Choosing N-representability conditions beyond P, Q and G: 6 electrons in 6 orbitals of aniline with its C6–H13 bond stretched to 1.75 Å

Aniline (C₆H₇N, SMILES Nc1ccccc1, with its heavy atoms numbered from the left), with its C6–H13 bond stretched from 1.08 to 1.75 Å. Bond lengths in Å: C2–C3, C5–C6 1.39; C3–C4, C4–C5, C6–C7 1.38; C2–C7 1.40. We keep 6 electrons in 6 delocalized RHF/6-31G orbitals, named by their main parts, and freeze the other 44. Filled in the mean field: 1 = p(C2) + p(C3) + px(C4) + px(C5) + px(C6) + p(C7), 2 = p(C3) + px(C4) − px(C6) − p(C7), 3 = p(C2) + p(C3) − px(C4) − px(C5) − px(C6) + p(C7). Empty: 4 = p(C3) − px(C4) + px(C6) − p(C7), 5 = p(C2) − p(C3) − px(C4) + px(C5) − px(C6) − p(C7), 6 = p(C2) − p(C3) + px(C4) − px(C5) + px(C6) − p(C7).

H = Σ h_pq E_pq + ½ Σ (pq|rs)(E_pq E_rs − δ_qr E_ps), where E_pq = a_p†a_q + b_p†b_q, and a and b annihilate up and down electrons. Our bounds are for this finite model, defined by these rounded integrals, with h_pq = h_qp, (pq|rs) = (qp|rs) = (rs|pq) and all others zero. Repulsion integrals under 4 were replaced by their mean field. All energies are in millihartree.
h11 = −1853, h22 = −1713, h33 = −1707, h44 = −1476, h55 = −1429, h66 = −1284, h13 = 5, h15 = 1, h16 = −10, h24 = 5, h35 = 11, h56 = 24
(11|11) = 308, (11|22) = 304, (11|33) = 302, (11|44) = 313, (11|55) = 304, (11|66) = 312, (22|22) = 322, (22|33) = 277, (22|44) = 330, (22|55) = 280, (22|66) = 309, (33|33) = 323, (33|44) = 288, (33|55) = 326, (33|66) = 312, (44|44) = 349, (44|55) = 290, (44|66) = 325, (55|55) = 345, (55|66) = 326, (66|66) = 334
(12|12) = 92, (13|13) = 85, (14|14) = 49, (15|15) = 44, (16|16) = 36, (23|23) = 24, (24|24) = 81, (25|25) = 43, (26|26) = 45, (34|34) = 51, (35|35) = 79, (36|36) = 48, (45|45) = 25, (46|46) = 104, (56|56) = 110
(22|13) = 6, (22|15) = −31, (22|36) = −31, (22|56) = −4, (33|13) = −10, (33|15) = 31, (33|35) = −11, (33|36) = 30, (33|56) = −8, (44|15) = −32, (44|24) = −4, (44|36) = −34, (44|56) = −11, (55|15) = 34, (55|16) = 7, (55|24) = −4, (55|35) = 6, (55|36) = 38, (55|56) = 6, (66|13) = 7, (66|35) = 7, (66|56) = 6
(12|23) = 7, (12|25) = −60, (12|26) = −4, (12|34) = 66, (12|45) = 10, (12|46) = −93, (13|24) = 64, (13|35) = 61, (13|36) = −6, (13|56) = 91, (14|23) = 34, (14|25) = 5, (14|26) = −46, (14|45) = −32, (15|24) = 6, (15|36) = 44, (15|56) = 11, (16|24) = −36, (16|35) = 34, (23|26) = −31, (23|34) = 5, (23|45) = −20, (23|46) = −6, (24|35) = 13, (24|56) = 68, (25|34) = −42, (25|45) = −10, (25|46) = 64, (26|45) = 31, (34|45) = 7, (34|46) = −70, (35|56) = 72, (45|46) = −13

How cheaply can we bound the energy E of the lowest singlet to within 0.5? The variational 2-RDM (two-electron reduced density matrix) lower bound, or bootstrap, is a semidefinite program. Its unknowns are the one- and two-body moments (expectation values), and it minimizes ⟨H⟩ under conditions that the true state meets. The moments that it finds, the minimizer, need not be those of any state. They can be taken real, and averaged over spin rotations and the changes of orbitals' signs that leave H unchanged. We start with the sum rules ⟨N⟩ = 6, ⟨E_pq N⟩ = 6⟨E_pq⟩ and ⟨S²⟩ = 0, and with ⟨O†O⟩ ≥ 0 for every O that removes two electrons (the P condition), adds two (Q) or moves one (G). At each step we try further conditions, going on to larger ones, up to a limit, if none gains much. We shortlist them by their results, and from that list keep the cheapest that meets the target, or else the cheapest that gains at least two thirds as much as the best.

For orbital 1, say, α1 = a1†a1, β1 = b1†b1, α1′ = 1 − α1, n1 = E11, m1 = 2 − n1, S1 is its spin, and s1 projects on single occupation. A configuration lists the number of electrons in each orbital. The upper bound comes from a trial state, here the lowest singlet eigenvector, at −6531.17. Its main configurations, with their weights rounded down, are 222000 90.2%, 211110 2.5%, 202200 1.9%, 220020 1.7%, 112101 1.2%, 121011 1.0%. Numbers are computed in floating point unless they are called proved. Proved bounds are rounded outwards. Unproved energies and gains can be off by 1 in their last digit, as we round them so that they add up. Working uses the printed numbers, an expectation value given without working uses the unrounded moments, and a 0 may be a small number rounded.

Step 1. P, Q and G give −6542.67, which leaves a gap of 11.50. We show a few of the moments, rounded, in units of 10⁻⁴. We mostly pick ones that differ a lot from the trial state's, or that a test below depends on.
moment | meaning | trial state | minimizer
m1m3 | holes in orbital 1 times holes in orbital 3 | 143 | 495
m1n4 | holes in orbital 1 times electrons in orbital 4 | 234 | 625
m2n6 | holes in orbital 2 times electrons in orbital 6 | 201 | 630
m3n5 | holes in orbital 3 times electrons in orbital 5 | 1128 | 1344
m3n6 | holes in orbital 3 times electrons in orbital 6 | 192 | 592
n5n6 | electrons in orbital 5 times electrons in orbital 6 | 142 | 522
E61E42 | electrons from orbital 1 to orbital 6 and from orbital 2 to orbital 4 | 559 | 853
Against the trial state, the minimizer changes the terms of H that move no electrons by +9.2. Among the others, it saves most on moving two electrons from orbitals 1 and 2 to orbitals 4 and 6 (−4.5), then two electrons from orbitals 1 and 3 to orbitals 5 and 6 (−4.2), then two electrons from orbitals 2 and 3 to orbitals 4 and 5 (−3.7).
With K = n4 + n5 + n6 electrons excited, ⟨K(K − 1)⟩/⟨K⟩ would be 1 for double excitations alone. It is 1.11 in the trial state and 1.90 in the minimizer, whose excitations come in larger bunches.

To find the numbered tests, we scan thousands of simple inequalities at the minimizer, and pick a few that it breaks, favouring short ones with a large estimated gain. For contrast, we sometimes add one that it meets.

Erdahl's T2 condition is ⟨O†O + OO†⟩ ≥ 0 for any sum O of products of a creator followed by two annihilators. The three-body terms cancel.
(1) This tests the amplitude for moving a pair from orbital 1 to orbital 3 with the T2 operators u = b3†a1a4 and v = b1†a3a4, writing (u,v) for ⟨u†v + vu†⟩.
(u,u) = ⟨α1β3′α4 + α1′β3α4′⟩ = ⟨α1′ − α1′β3′ − α1′α4 + β3′α4⟩ = 225 − 144 − 172 + 43 = −48, which is already impossible
(v,v) = ⟨β1′α3α4 + β1α3′α4′⟩ = ⟨α3′ − β1′α3′ + β1′α4 − α3′α4⟩ = 450 − 144 + 140 − 187 = 259
(u,v) = ⟨−a3†b3†b1a1⟩ = −124
For O = 2u + v, (O,O) = 4(−48) + 259 + 4(−124) = −429, which is impossible. The trial state gives 230.

T1 is like T2, but for products of three annihilators.
(2) This tests the amplitude for moving two electrons from orbitals 3 and 5 to orbitals 1 and 6 with the T1 operators u = b1a3a6, v = b2a3a4 and w = a3b3a5.
(u,u) = ⟨β1α3α6 + β1′α3′α6′⟩ = ⟨α6 + β1′α3′ − β1′α6 − α3′α6⟩ = 221 + 144 − 152 − 164 = 49
(v,v) = ⟨β2α3α4 + β2′α3′α4′⟩ = ⟨α4 + β2′α3′ − β2′α4 − α3′α4⟩ = 480 + 119 − 382 − 187 = 30
(w,w) = ⟨α3β3α5 + α3′β3′α5′⟩ = ⟨α5 + α3′β3′ − α3′α5 − β3′α5⟩ = 441 + 265 − 318 − 354 = 34
(u,v) = ⟨a6†b1†b2a4⟩ = 41
(u,w) = ⟨−a6†b1†b3a5⟩ = 42
(v,w) = ⟨−a5†b3†b2a4⟩ = −29
For O = u − v − w, (O,O) = 49 + 30 + 34 − 2(41) − 2(42) + 2(−29) = −111, which is impossible. The trial state gives 19. Mixing in 111/130 ≈ 85% of the trial state would repair it, so alone it can close at most that much of the gap.

T2′ extends T2 by letting each of its two squares add its own single annihilators, on any of the same orbitals, to O. Braces limit O to some orbitals. Three sets in braces give the orbitals for each of O's three factors. Doublet or quartet limits O to that spin. We can ask that a few orbitals have a positive reduced density matrix, with only the electron numbers and spins that the other orbitals can complete. Its higher moments are new unknowns, shared with any other condition on those orbitals. Occupation probabilities are only the diagonal of a density matrix: each pattern of up and down electrons on the orbitals gets a nonnegative probability.
A condition's cost is its number of Lagrange multipliers: one for an equation or inequality, and r(r + 1)/2 for each spin block with r rows, which makes 2034 for P, Q and G. Its least eigenvalue is that of its matrix at the current minimizer, in the moments' units, with a row for each distinct product of operators. Its gain is the rise in the bound when we add it and solve again. A density matrix has a row for each allowed state. Higher moments are chosen to make the least eigenvalue as large as possible, even where kept conditions share them.
To search for good orbitals for a type of condition, we estimate the gains of many choices, solve with up to three of the most promising, and list the best. Other candidates may just take the orbitals of a numbered test. In all we solve with 21 conditions, and list 9.
condition | cost | least eigenvalue | gain
(2) alone | 1 | – | 1.02
(1) with any coefficients | 3 | −93 | 0.57
occupation probabilities of {2,5,6} | 36 | −4.4 | 0.25
T2 on {1,3}†{4}{1,3} | 46 | −93 | 0.57
quartet T1 on {1,2,3,4,5} | 55 | −77 | 0.45
T2′ on {1,6} | 81 | −49 | 0.09
density matrix of {1,2,5} | 105 | −6.5 | 0.67
T1 on {1,3,5,6} | 220 | −93 | 1.44
T2 on {1,2,5} | 423 | −103 | 0.67
We keep (2) alone, and the gap falls to 10.48.

Step 2.
moment | meaning | trial state | minimizer
m1m3 | holes in orbital 1 times holes in orbital 3 | 143 | 591
m2n6 | holes in orbital 2 times electrons in orbital 6 | 201 | 688
m3n6 | holes in orbital 3 times electrons in orbital 6 | 192 | 607
n5n6 | electrons in orbital 5 times electrons in orbital 6 | 142 | 569
E51E63 | electrons from orbital 1 to orbital 5 and from orbital 3 to orbital 6 | −1538 | −1869
⟨K(K − 1)⟩/⟨K⟩ is 2.05, against 1.11 in the trial state.

(3) This tests the amplitude for moving two electrons from orbitals 2 and 3 to orbitals 4 and 5 with the T1 operators u = a2a3a6, v = a1a3a4 and w = a4a5a6.
(u,u) = ⟨α2α3α6 + α2′α3′α6′⟩ = ⟨α6 + α2′α3′ − α2′α6 − α3′α6⟩ = 219 + 102 − 193 − 163 = −35, which is already impossible
(v,v) = ⟨α1α3α4 + α1′α3′α4′⟩ = ⟨α4 + α1′α3′ − α1′α4 − α3′α4⟩ = 456 + 132 − 186 − 187 = 215
(w,w) = ⟨α4α5α6 + α4′α5′α6′⟩ = ⟨1 − α4 − α5 − α6 + α4α5 + α4α6 + α5α6⟩ = 10000 − 456 − 416 − 219 + 107 + 122 + 125 = 9263
(u,v) = ⟨a2†a6†a4a1⟩ = 83
(u,w) = ⟨a4†a5†a3a2⟩ = −827
(v,w) = ⟨a5†a6†a3a1⟩ = −177
For O = 9u − 2v + w, (O,O) = 81(−35) + 4(215) + 9263 − 36(83) + 18(−827) − 4(−177) = −9878, which is impossible. The trial state gives 3396.

(4) X = α2′ + β5 − α6 takes integer values, so X(X − 1) ≥ 0.
⟨½X(X − 1)⟩ = ⟨α6 + α2′β5 − α2′α6 − β5α6⟩ = 219 + 33 − 193 − 159 = −100, which is impossible. The trial state gives 67. So alone it can close at most 100/167 ≈ 60% of the gap.

We solve with 18 conditions, and list 10.
condition | cost | least eigenvalue | gain
(4) alone | 1 | – | 0.43
(3) with any coefficients | 6 | −122 | 1.40
T1 on {1,3,5} | 37 | −45 | 0.17
T2 on {1,6} | 39 | −32 | 0.07
(4) for every choice of orbitals | 60 | – | 0.45
T2′ on {1,6} | 81 | −73 | 0.22
density matrix of {1,3,6} | 105 | −6.6 | 0.93
quartet T1 | 210 | −131 | 2.94
T1 on {1,3,5,6} | 220 | −92 | 1.07
T1 on {3,5}{4,6}{1,2,4} | 308 | −122 | 1.55
The last addition has raised the gain of T2′ on {1,6} from 0.09 to 0.22. We keep quartet T1, and the gap falls to 7.54.

Step 3.
moment | meaning | trial state | minimizer
m2m3 | holes in orbital 2 times holes in orbital 3 | 317 | 721
m3n5 | holes in orbital 3 times electrons in orbital 5 | 1128 | 1424
n4n5 | electrons in orbital 4 times electrons in orbital 5 | 320 | 750
S1·S6 | spin correlation of orbital 1 and orbital 6 | 45 | 75
E41E62 | electrons from orbital 1 to orbital 4 and from orbital 2 to orbital 6 | 1598 | 1924
⟨K(K − 1)⟩/⟨K⟩ is 1.90, against 1.11 in the trial state.

(5) This tests the amplitude for moving a pair from orbital 1 to orbital 5 with the T1 operators u = a3a5b5, v = a2a4b5, w = a3a6b6 and x = a1b1a3.
(u,u) = ⟨α3α5β5 + α3′α5′β5′⟩ = ⟨α3′ − α3′α5 − α3′β5 + α5β5⟩ = −3, which is already impossible
(v,v) = ⟨α2α4β5 + α2′α4′β5′⟩ = ⟨α2′ − α2′α4 − α2′β5 + α4β5⟩ = 192
(w,w) = ⟨α3α6β6 + α3′α6′β6′⟩ = ⟨α3′ − α3′α6 − α3′β6 + α6β6⟩ = 306
(x,x) = ⟨α1β1α3 + α1′β1′α3′⟩ = ⟨1 − α1′ − β1′ − α3′ + α1′β1′ + α1′α3′ + β1′α3′⟩ = 9407
(u,v) = ⟨a3†a5†a4a2⟩ = 49
(u,w) = ⟨a6†b6†b5a5⟩ = 93
(u,x) = ⟨a5†b5†b1a1⟩ = −549
(v,w) = 0
(v,x) = 0
(w,x) = ⟨a6†b6†b1a1⟩ = −178
For O = 18u − 4v − 4w + x, (O,O) = 324(−3) + 16(192) + 16(306) + 9407 − 144(49) − 144(93) + 36(−549) + 32(0) − 8(0) − 8(−178) = −22385, which is impossible. The trial state gives 6020.

(6) The spin of orbital 3 can't pair fully with orbitals 1 and 4 at once. They have spin j ≤ 1, and its product with a spin ½ is at least −(j + 1)/2. So S3·(S1 + S4) ≥ −s3.
⟨s3 + S1·S3 + S3·S4⟩ = 244 + (−74) + (−133) = 37, so it holds. The trial state gives 117.

(7) The spin of orbital 6 can couple to orbital 1 only while that holds one electron, and S1·S6 is −¾ in a singlet and ¼ in a triplet. So S1·S6 ≤ ¼ s1.
⟨¼ s1 − S1·S6⟩ = ¼(251) − 75 = −12.25, which is impossible. The trial state gives 17.

We solve with 28 conditions, and list 12. From a long list like this one we also drop some at random, but never the best of all.
condition | cost | least eigenvalue | gain
(5) with any coefficients | 10 | −63 | 0.27
density matrix of {1,6} | 15 | −6.6 | 0.04
(7) for every choice of orbitals | 30 | – | 0.03
T2 on {1,2} | 39 | 72 | 0.00
quartet T1 on {1,2,3,4,5} | 55 | 0.25 | 0.00
T2′ on {1,6} | 81 | −25 | 0.04
T1 on {1,5}{2,3}{1,4,5} | 157 | −50 | 0.56
T1 on {3,5}{4,6}{1,2,4} | 308 | −17 | 0.12
density matrices of {1,2,4}, {1,2,6}, {1,4,6} and {2,3,5} | 420 | −4.1 | 0.40
T1 on {1,2,3,5,6} | 875 | −68 | 1.20
T1 on {2,4}{1,2,5,6}{1,2,3,4,6} | 1171 | −77 | 3.00
quartet T2 on {1,2,3,4,6}†{1,4,5,6}{3,4,5,6} | 1275 | −43 | 1.43
The last addition has cut the gain of T1 on {3,5}{4,6}{1,2,4} from 1.55 to 0.12. We keep T1 on {2,4}{1,2,5,6}{1,2,3,4,6}, and the gap falls to 4.54.

Step 4.
moment | meaning | trial state | minimizer
m2m3 | holes in orbital 2 times holes in orbital 3 | 317 | 585
m3n4 | holes in orbital 3 times electrons in orbital 4 | 369 | 685
n4n5 | electrons in orbital 4 times electrons in orbital 5 | 320 | 602
E43² | a pair from orbital 3 to orbital 4 | −680 | −1010
E61E42 | electrons from orbital 1 to orbital 6 and from orbital 2 to orbital 4 | 559 | 685
Against the trial state, the minimizer changes the terms of H that move no electrons by +5.1. Among the others, it saves most on moving two electrons from orbitals 1 and 2 to orbitals 4 and 6 (−2.0), then a pair from orbital 3 to orbital 4 (−1.7), then a pair from orbital 1 to orbital 5 (−1.6).
⟨K(K − 1)⟩/⟨K⟩ is 1.57, against 1.11 in the trial state.

(8) This tests the amplitude for moving two electrons from orbitals 3 and 4 to orbitals 2 and 5 with the T2 operators u = b2†a3a6, v = b3†a2a6, w = b4†a5a6 and x = b5†a4a6.
(u,u) = ⟨β2′α3α6 + β2α3′α6′⟩ = ⟨α3′ − β2′α3′ + β2′α6 − α3′α6⟩ = 442 − 156 + 59 − 90 = 255
(v,v) = ⟨α2β3′α6 + α2′β3α6′⟩ = ⟨α2′ − α2′β3′ − α2′α6 + β3′α6⟩ = 450 − 156 − 80 + 67 = 281
(w,w) = ⟨β4′α5α6 + β4α5′α6′⟩ = ⟨β4 − β4α5 − β4α6 + α5α6⟩ = 472 − 159 − 91 + 47 = 269
(x,x) = ⟨α4β5′α6 + α4′β5α6′⟩ = ⟨β5 − α4β5 + α4α6 − β5α6⟩ = 431 − 159 + 24 − 92 = 204
(u,v) = ⟨−a3†b3†b2a2⟩ = −109
(u,w) = ⟨−a5†b2†b4a3⟩ = −202
(u,x) = ⟨−a3†b5†b2a4⟩ = 37
(v,w) = ⟨−a5†b3†b4a2⟩ = 37
(v,x) = ⟨−a2†b5†b3a4⟩ = −202
(w,x) = ⟨−a5†b5†b4a4⟩ = −124
For O = u + v + w + x, (O,O) = 255 + 281 + 269 + 204 + 2(−109) + 2(−202) + 2(37) + 2(37) + 2(−202) + 2(−124) = −117, which is impossible. The trial state gives 106.

We solve with 15 conditions, and list 8.
condition | cost | least eigenvalue | gain
(8) with any coefficients | 10 | −33 | 0.20
density matrices of all pairs | 225 | 0.13 | 0.00
T2′ on {1,3,6} | 606 | −13 | 0.03
T2 on {2,3,4,5}†{6}{2,3,4,5} | 664 | −36 | 0.23
density matrix of {1,3,5,6} | 860 | −1.9 | 1.72
T1 on {1,3,4,5,6} | 875 | −30 | 0.57
T1 on {3,5}{1,2,3,4,6}{1,2,3,4,6} | 1171 | −37 | 1.11
quartet T2 on {1,2,3,4,6}†{1,4,5,6}{3,4,5,6} | 1275 | −32 | 0.76
We keep the density matrix of {1,3,5,6}, and the gap falls to 2.82.

Step 5.
moment | meaning | trial state | minimizer
m2m3 | holes in orbital 2 times holes in orbital 3 | 317 | 504
m2n4 | holes in orbital 2 times electrons in orbital 4 | 1233 | 1337
m3n4 | holes in orbital 3 times electrons in orbital 4 | 369 | 611
E43² | a pair from orbital 3 to orbital 4 | −680 | −999
E54² | a pair from orbital 4 to orbital 5 | 186 | 266
⟨K(K − 1)⟩/⟨K⟩ is 1.38, against 1.11 in the trial state.

(9) This tests the amplitude for moving a pair from orbital 4 to orbital 5 with the T1 operators u = a2a4b4, v = a2a5b5, w = a1a4b6 and x = a1b4a6.
(u,u) = ⟨α2α4β4 + α2′α4′β4′⟩ = ⟨α2′ − α2′α4 − α2′β4 + α4β4⟩ = 446 − 314 − 355 + 271 = 48
(v,v) = ⟨α2α5β5 + α2′α5′β5′⟩ = ⟨α2′ − α2′α5 − α2′β5 + α5β5⟩ = 446 − 198 − 63 + 217 = 402
(w,w) = ⟨α1α4β6 + α1′α4′β6′⟩ = ⟨α1′ − α1′α4 − α1′β6 + α4β6⟩ = 186 − 84 − 102 + 95 = 95
(x,x) = ⟨α1β4α6 + α1′β4′α6′⟩ = ⟨α1′ − α1′β4 − α1′α6 + β4α6⟩ = 186 − 67 − 74 + 95 = 140
(u,v) = ⟨a5†b5†b4a4⟩ = 133
(u,w) = ⟨a1†b6†b4a2⟩ = 35
(u,x) = ⟨−a1†a6†a4a2⟩ = −43
(v,w) = 0
(v,x) = 0
(w,x) = ⟨−a4†b6†b4a6⟩ = −62
For O = 10u − 3v − 2w + 2x, (O,O) = 100(48) + 9(402) + 4(95) + 4(140) − 60(133) − 40(35) + 40(−43) + 12(0) − 12(0) − 8(−62) = −1246, which is impossible. The trial state gives 1495.

We solve with 18 conditions, and list 8.
condition | cost | least eigenvalue | gain
T2′ on {1,2} | 81 | 37 | 0.00
T1 on {1,2}{4,5}{4,5,6} | 157 | −11 | 0.05
T1 on {4,5}{1,2,3}{4,5,6} | 345 | −21 | 0.23
density matrix of {1,2,4,6} | 860 | −0.60 | 0.52
T1 on {1,3,4,5,6} | 875 | −15 | 0.17
T2′ on {2,3,4,5}†{3,4,5}{2,3,4,5} | 2646 | −47 | 0.19
all of T1 | 2695 | −32 | 0.93
T2′ on {2,3,4,5} | 2928 | −48 | 0.20
We keep all of T1, and the gap falls to 1.89.

Step 6.
moment | meaning | trial state | minimizer
m3 | holes in orbital 3 | 803 | 858
n4 | electrons in orbital 4 | 874 | 925
n5 | electrons in orbital 5 | 795 | 850
E51 | an electron from orbital 1 to orbital 5 | 20 | 17
E63 | an electron from orbital 3 to orbital 6 | 64 | 69

We solve with 10 conditions, and list 7.
condition | cost | least eigenvalue | gain
density matrices of all pairs | 225 | 2.5 | 0.00
density matrix of {1,2,4,6} | 860 | −0.26 | 0.20
T2 on {1,2,3,4} | 2380 | 9.2 | 0.00
quartet T2 | 4095 | −11 | 0.18
T2 on {1,2,3,4,5,6}†{5,6}{1,2,3,4,6} | 8040 | −3.2 | 0.01
T2 on {1,2,4,5,6} | 9150 | −3.9 | 0.03
all of T2 | 27531 | −11 | 1.52
We keep all of T2, and the gap falls to 0.37.

These six additions cost 32468, and meet the target. Leaving out each addition in turn would lose 0.00, 0.00, 0.00, 0.02, 0.00 and 1.52. So all of T1, the costliest that the target can spare, could now be dropped, which would save 2695 and leave a gap of 0.37. For comparison, P, Q and G would leave 2.35 with all of T1 at a cost of 2695, or 0.39 with all of T2′ at a cost of 30201.

For the conditions that we kept, the Lagrange multipliers write H as a constant plus terms with nonnegative expectation values (a sum-of-squares certificate, too long to print). Rounding them and the trial state, checking in exact arithmetic and rounding the result outwards proves −6531.54 ≤ E ≤ −6531.16.
Evaluating the certificate in the trial state shows where the remaining gap is, rounded so as to add up: 0.03 in P, 0.02 in Q, 0.08 in G, 0.02 in the density matrix of {1,3,5,6} and 0.22 in all of T2. The other conditions have under 0.01 each.